Anisotropic two-mode Rabi model with a cross-Kerr term: lowest level of a sector

A doublet (σz = ±1, σ₊ = σ₋† = |↑⟩⟨↓|) couples to untruncated oscillators a and b. In units of a's quantum,
H = a†a + 0.5b†b + 1.5σz + 0.1a†a b†b + 0.4(abσ₊ + a†b†σ₋) + 0.2(a†b†σ₊ + abσ₋).
Enclose the lowest energy E among the states that H connects to |0,0,↓⟩ (no quanta in a, none in b).

Bounds are rounded outwards (lower ones down, upper ones up). Gaps, misses and percentage errors come from the printed numbers.

abσ₊ annihilates |0,0,↓⟩, and a†b†σ₊ and a†b†σ₋ alternately generate |0,0,↓⟩, |1,1,↑⟩, |2,2,↓⟩, |3,3,↑⟩, |4,4,↓⟩, …. In this chain d(n) = ⟨n|H|n⟩ and β(n) = ⟨n−1|H|n⟩², counting sites from 0.
|2j,2j,↓⟩: d(2j) = 2j + 0.5(2j) − 1.5 + 0.1(2j)² = 0.4j² + 3j − 1.5, β(2j) = 0.16(2j)².
|2j+1,2j+1,↑⟩: d(2j+1) = (2j+1) + 0.5(2j+1) + 1.5 + 0.1(2j+1)² = 0.4j² + 3.4j + 3.1, β(2j+1) = 0.04(2j+1)².
Thus d = −1.5, 3.1, 1.9, 6.9, 6.1, 11.5, 11.1, 16.9, … and β = 0, 0.04, 0.64, 0.36, 2.56, 1, 5.76, 1.96, ….

For any weight q > 0, a link can lower the energy by at most qψ(n)² + (β/q)ψ(n−1)², by a completed square. So H ≥ diag R, with R(n) = d(n) − q(n) − β(n+1)/q(n+1) and q(0) = 0. The weights q(2j) = 2j and q(2j+1) = 2(2j+1) give
R(2j) = 0.4j² + 3j − 1.5 − 2j − 0.02(2j+1) = 0.4j² + 0.96j − 1.52,
R(2j+1) = 0.4j² + 3.4j + 3.1 − 2(2j+1) − 0.16(2j+2) = 0.4j² − 0.92j + 0.78.
So R = −1.52, 0.78, −0.16, 0.26, 2, … and E ≥ R(0) = −1.52.

Now keep sites 0 to 3 exact. For the tail, q(2j) = 1.6(2j) and q(2j+1) = 1.6(2j+1) give
R(2j) = 0.4j² + 3j − 1.5 − 1.6(2j) − 0.025(2j+1) = 0.4j² − 0.25j − 1.525,
R(2j+1) = 0.4j² + 3.4j + 3.1 − 1.6(2j+1) − 0.1(2j+2) = 0.4j² + 1.3.
Beyond site 3, R(n) ≥ R(4) = −0.425 ≥ x = −1.5092, so there the pivots of H − x, eliminated inwards by p(n) = d(n) − x − β(n+1)/p(n+1), are at least q(n). From q(4) = 6.4, rounding down:
p(3): 8.4092 − 2.56/6.4 → 8.0092
p(2): 3.4092 − 0.36/8.0092 → 3.3642
p(1): 4.6092 − 0.64/3.3642 → 4.4189
p(0): 0.0092 − 0.04/4.4189 → 0.0001
All are positive, so E ≥ −1.5092. The state ψ = (100, −5, 1) has Σψ² = 10026 and Σdψ² = −15000 + 77.5 + 1.9 = −14920.6, and the links subtract 2(500√0.04 + 5√0.64) ≥ 208, so ⟨H⟩ ≤ (−14920.6 − 208)/10026 ≤ −1.5089.

The coupling lowers the level by S = d(0) − E ≈ 0.00905. Each row is a separate certificate, whose pivots keep more digits than the worked ones.
last site kept | lower (pivots) | upper (chain cut there) | gap/S | time
1 | −1.50908 | −1.50867 | 0.045 | 3 ms
2 | −1.5090558 | −1.5090470 | 9.7e-4 | 3 ms
3 | −1.50905222 | −1.50905196 | 2.9e-5 | 4 ms
4 | −1.5090521770 | −1.5090521733 | 4.1e-7 | 5 ms

The bound −1.52 misses by 121% of S, of which 44% is ⟨R⟩ − R(0) and 56% the dropped squares. Uncertified, ⟨a†a⟩ ≈ 0.00228, ⟨b†b⟩ ≈ 0.00228 and ⟨σz⟩ ≈ −0.996.

Second-order perturbation theory about site 0 gives −1.5 − 0.04/4.6 ≈ −1.508696, which is too high by 3.9% of S. Fourth order adds (0.04/4.6²)(0.04/4.6 − 0.64/3.4) ≈ −0.000339, and the sum, −1.509035, is too high by 0.19% of S. Without the odd links (rotating-wave approximation) the lowest level is the unpaired |0,0,↓⟩, at −1.5, which is too high by 100% of S.

With the couplings scaled by λ, new round weights, and the miss and S taken from each row's upper bound:
λ | bound from the least R | E | its miss/S
0.25 | −1.501000 | [−1.500545, −1.500544] | 84%
0.5 | −1.50400 | [−1.50220, −1.50219] | 83%
1.5 | −1.5450 | [−1.5215, −1.5214] | 110%
2 | −1.5800 | [−1.5416, −1.5415] | 93%
3 | −1.788 | [−1.632, −1.631] | 120%